Handy–Bessis bounds for a symmetric top in the potential −10 cos²θ − 30 cos⁴θ, with M = 1 and K = 2

A symmetric top, whose axis is at an angle θ to a field, has H = J² + V with V = −10 cos²θ − 30 cos⁴θ. Energies are in units of the rotational constant B, and leave out the constant (A − B)K². The angular momentum is M = 1 about the field and K = 2 about the axis, and J is not truncated. Bound the lowest level of this sector, E₀.

Bounds, including derived ones, are rounded outwards (lower ones down, upper ones up). Widths and widening factors come from the printed numbers, and keep two significant digits.

Let z = cos θ, with a prime for d/dz. The lowest state has no node, so μₜ = ∫zᵗ Gψ dz, with G = (1 − z)^(1/2) (1 + z)^(3/2), are the moments of a positive measure. For a test function Gh, (H − E)Gh = GR with
  R = (z² − 1)h″ + (6z − 2)h′ + (−30z⁴ − 10z² + 6 − E)h.
At E = E₀, ∫GRψ dz = 0. Taking h = zᵗ gives
  −30μₜ₊₄ − 10μₜ₊₂ + [(t + 2)(t + 3) − E]μₜ − 2tμₜ₋₁ − t(t − 1)μₜ₋₂ = 0
With μ₀ = 1, in terms of E, μ₁, μ₂ and μ₃,
  μ₄ = (6 − E − 10μ₂)/30
  μ₅ = (−2 + 12μ₁ − Eμ₁ − 10μ₃)/30
  μ₆ = (−12 + E − 12μ₁ + 70μ₂ − 3Eμ₂)/90
  μ₇ = (2 − 30μ₁ + Eμ₁ − 18μ₂ + 100μ₃ − 3Eμ₃)/90

Their Hankel matrix must be positive, also when weighted by 1 − z². For instance,
  μ₂μ₄ − μ₃² = (6μ₂ − Eμ₂ − 10μ₂² − 30μ₃²)/30 ≥ 0
  μ₄μ₆ − μ₅² = (−84 + 18E − E² + 72μ₁ + 540μ₂ − 98Eμ₂ + 3E²μ₂ − 120μ₃ − 432μ₁² + 72Eμ₁² − 3E²μ₁² + 120μ₁μ₂ + 720μ₁μ₃ − 60Eμ₁μ₃ − 700μ₂² + 30Eμ₂² − 300μ₃²)/2700 ≥ 0
Where that fails, some h has R > 0, which the integral above forbids at E₀. At E = −15,
  h = z⁴ − z³ + 0.3z² − 0.1z + 0.11
  h′ = 4z³ − 3z² + 0.6z − 0.1
  h″ = 12z² − 6z + 0.6
  R = −30z⁸ + 30z⁷ − 19z⁶ + 13z⁵ + 50.7z⁴ − 52z³ + 3.4z² + 2.1z + 1.91
R is positive for −1 < z < 1, with minimum 0.056 at z ≈ 0.674. As h > 0 too, the local energy E + R/h exceeds E, and E₀ > −15 (Barta).
At E = −9.7,
  h = z⁸ − z⁷ + 0.4z⁵ + 0.2z⁴ − 0.1z³ + 0.07z² + 0.014z + 0.017
  h′ = 8z⁷ − 7z⁶ + 2z⁴ + 0.8z³ − 0.3z² + 0.14z + 0.014
  h″ = 56z⁶ − 42z⁵ + 8z³ + 2.4z² − 0.6z + 0.14
  R = −30z¹² + 30z¹¹ − 10z¹⁰ − 2z⁹ + 113.7z⁸ − 116.7z⁷ − 46.1z⁶ + 68.86z⁵ + 5.13z⁴ − 13.71z³ + 0.109z² + 0.6238z + 0.0989
R is positive for −1 < z < 1, with minimum 0.0012 at z ≈ 0.477. Also h > 0, so E₀ > −9.7.
At E = −8,
  h = −z⁶ − 20z⁵ + 30z⁴ − 20z³ + 6.5z² − 3.1z + 0.83
  h′ = −6z⁵ − 100z⁴ + 120z³ − 60z² + 13z − 3.1
  h″ = −30z⁴ − 400z³ + 360z² − 120z + 13
  R = 30z¹⁰ + 600z⁹ − 890z⁸ + 800z⁷ − 575z⁶ − 975z⁵ + 1640.1z⁴ − 569z³ − 66.3z² + 32z + 4.82
R is positive for −1 < z < 1, with minimum 0.11 at z ≈ 0.837. Here h changes sign at z ≈ 0.362. Kept only where h < 0, so that hR < 0, the test function is a trial state of energy below E, so E₀ < −8.
At E = −9.2,
  h = −z⁸ − 2z⁷ + 5z⁶ − 4z⁵ + 0.8z⁴ − 0.5z³ + 0.26z² − 0.28z + 0.03
  h′ = −8z⁷ − 14z⁶ + 30z⁵ − 20z⁴ + 3.2z³ − 1.5z² + 0.52z − 0.28
  h″ = −56z⁶ − 84z⁵ + 150z⁴ − 80z³ + 9.6z² − 3z + 0.52
  R = 30z¹² + 60z¹¹ − 140z¹⁰ + 140z⁹ − 193.2z⁸ − 127.4z⁷ + 474.2z⁶ − 223.4z⁵ − 72.54z⁴ + 56.8z³ + 0.692z² − 3.976z + 0.496
R is positive for −1 < z < 1, with minimum 0.0049 at z ≈ 0.641. Here h changes sign at z ≈ 0.117, so E₀ < −9.2.
The table has the best bounds found as more moments are used, each with an exactly checked h. Diagonalization guides the search for E. The interval's width is relative to the first excitation energy in this sector, E₁ − E₀ ≈ 14.7.

moments up to | matrix size | E₀ | width | seconds
z⁴ | 3 | [−34.2, 6.1] | 2.7 | 0.03
z⁶ | 4 | [−22.9, 2.5] | 1.7 | 0.02
z⁸ | 5 | [−13.3, −1.9] | 0.78 | 0.03
z¹⁰ | 6 | [−10.4, −8.3] | 0.14 | 0.04
z¹² | 7 | [−9.61, −9.27] | 0.023 | 0.04
z¹⁴ | 8 | [−9.461, −9.414] | 0.0032 | 0.05
z¹⁶ | 9 | [−9.4399, −9.4343] | 3.8×10⁻⁴ | 0.06
z²⁰ | 11 | [−9.437028, −9.436976] | 3.5×10⁻⁶ | 0.1
z²⁴ | 13 | [−9.4370021, −9.4370017] | 2.7×10⁻⁸ | 0.2

With moments up to z¹²: leaving out the matrix weighted by 1 − z² widens the interval to [−186.0, −8.4], by a factor of 520.

Perturbation theory about the free top multiplies its lowest state by 1 + h₁ + h₂ + …, with
  h₁ = (165z + 195z² + 35z³ + 105z⁴)/126
  h₂ = (169431270z + 146091930z² + 190955450z³ + 145233060z⁴ + 116188506z⁵ + 101496150z⁶ + 13825350z⁷ + 22920975z⁸)/95351256
Its partial sums, of the terms as rounded, compare with the best bounds on E₀ as follows.

order | energy term | sum | (sum − nearer bound)/(E₁ − E₀)
0 and 1 | 2/7 ≈ 0.29 | 0.29 | 0.66
2 | ≈ −6.62 | −6.33 | 0.21
3 | ≈ −7.41 | −13.74 | −0.29
4 | ≈ −4.21 | −17.95 | −0.58
5 | ≈ 5.05 | −12.90 | −0.24
6 | ≈ 16.41 | 3.51 | 0.88

Let E* be the lowest level for M = 2. With test functions (1 + z)² h,
  R = (z² − 1)h″ + (6z − 4)h′ + (−30z⁴ − 10z² + 6 − E)h
  −30μₜ₊₄ − 10μₜ₊₂ + [(t + 2)(t + 3) − E]μₜ − 4tμₜ₋₁ − t(t − 1)μₜ₋₂ = 0
  μ₄ = (6 − E − 10μ₂)/30
  μ₅ = (−4 + 12μ₁ − Eμ₁ − 10μ₃)/30
  μ₆ = (−12 + E − 24μ₁ + 70μ₂ − 3Eμ₂)/90
At E = −21.3,
  h = z⁶ − 3z⁵ + 3.9z⁴ − 2.77z³ + 1.21z² − 0.33z + 0.0497
  h′ = 6z⁵ − 15z⁴ + 15.6z³ − 8.31z² + 2.42z − 0.33
  h″ = 30z⁴ − 60z³ + 46.8z² − 16.62z + 2.42
  R = −30z¹⁰ + 90z⁹ − 127z⁸ + 113.1z⁷ + 18z⁶ − 218.3z⁵ + 263.279z⁴ − 141.201z³ + 35.916z² − 4.049z + 0.25681
R is positive for −1 < z < 1, with minimum 5.0×10⁻⁴ at z ≈ 0.866. Also h > 0, so E* > −21.3.
At E = −20.6,
  h = −z⁶ − 10z⁵ + 30z⁴ − 34z³ + 19.1z² − 5.86z + 0.875
  h′ = −6z⁵ − 50z⁴ + 120z³ − 102z² + 38.2z − 5.86
  h″ = −30z⁴ − 200z³ + 360z² − 204z + 38.2
  R = 30z¹⁰ + 300z⁹ − 890z⁸ + 1120z⁷ − 965.6z⁶ − 226.2z⁵ + 1890.75z⁴ − 1941.8z³ + 814.71z² − 139.836z + 8.515
R is positive for −1 < z < 1, with minimum 0.0076 at z ≈ 0.937. Here h changes sign at z ≈ 0.529, so E* < −20.6.
Moments up to z²⁴ put E* in [−21.0541838, −21.0541837], and E* − E₀ in [−11.6171821, −11.6171816].